An image state above a dielectric film

A film of thickness d = 20 and permittivity 1.5 lies on a substrate of permittivity 4.5, so v = 0.05/z + 0.12Σ (−0.1)ⁿ⁻¹/(z + 20n) over n ≥ 1. In atomic units H = −½ d²/dz² + V on the continuum z > 0, with a hard wall at 0 and V = −v. Enclose E, the second level.

Bounds are rounded outwards (lower ones down, upper ones up), and coefficients so as to raise the parabola. Gaps and percentages come from the printed numbers.

Near 0, v ≈ 0.05/z + 0.005719, and far out v ≈ (7/44)/z − (240/121)/z². Since V ≥ −(7/44)/z, the Coulomb level with one node, n = 2, gives E ≥ −(7/44)²/(2·2²) = −49/15488. V is concave in z², so it lies below the parabola −0.002153 + 0.0000000737z² that touches at z = 95. Its frequency is ω = √0.0000001474, so E ≤ −0.002153 + 3.5ω ≤ −0.000809.

Some values, each from the unrounded v:
z | z·v | V | parabola
2 | 0.0604 | −0.0302 | −0.00215
7 | 0.0794 | −0.0113 | −0.00215
20 | 0.106 | −0.00531 | −0.00212
30 | 0.117 | −0.00391 | −0.00209
50 | 0.130 | −0.00259 | −0.00197
70 | 0.136 | −0.00195 | −0.00179
100 | 0.142 | −0.00142 | −0.00142
200 | 0.150 | −7.50e-4 | 7.95e-4
300 | 0.153 | −5.09e-4 | 0.00448

Temple's E ≥ ⟨H⟩ − variance/(ρ − ⟨H⟩) needs a floor ρ under all but two levels. Counting nodes in a staircase below V gives ρ = −0.000866.

Lehmann's and Ritz's bounds from z (1 + (α − 0.05)z)exp(−αz), with a geometric sequence of α chosen afresh in each row. The moments (uncertified) are Ritz's, and the variance is that of the mixture with the highest Temple bound. Gaps are relative to the binding at the best upper bound.
functions | first α | ratio | ⟨z⟩ | ⟨v⟩ | variance | lower | upper | gap/binding | seconds, given the α
2 | 0.046 | 1.3 | 62.3 | 0.00280 | 4.2e-9 | −0.0015683 | −0.0015621 | 0.0040 | 0.02
3 | 0.039 | 1.3 | 66.0 | 0.00268 | 1.9e-9 | −0.00156749 | −0.00156693 | 3.6e-4 | 0.02
4 | 0.05 | 1.2 | 65.9 | 0.00266 | 2.9e-11 | −0.001567390 | −0.001567377 | 8.3e-6 | 0.03
6 | 0.04 | 1.2 | 65.9 | 0.00266 | 1.2e-13 | −0.00156738326 | −0.00156738314 | 7.7e-8 | 0.03

So −0.00156738326 ≤ E ≤ −0.00156738314. Half of the variance comes from z < 99 with two functions, and from z < 40 with 6. Relative to the binding energy, the earlier lower bound falls short of the best upper one by 102% (Coulomb). The state is bound by about 42.7 meV, 3.5 nm above the wall on average.

Some low levels:
level | parabola | lower | upper
1 | −0.00269 | −0.0040118 | −0.0040117
2 | −0.000809 | −0.0015674 | −0.0015673
3 | −0.000372 | −0.0008489 | −0.0008488
4 | −0.000209 | −0.0005337 | −0.0005336
The first two levels' upper bounds give binding energies in the ratio 2.6, against 4 for 1/z.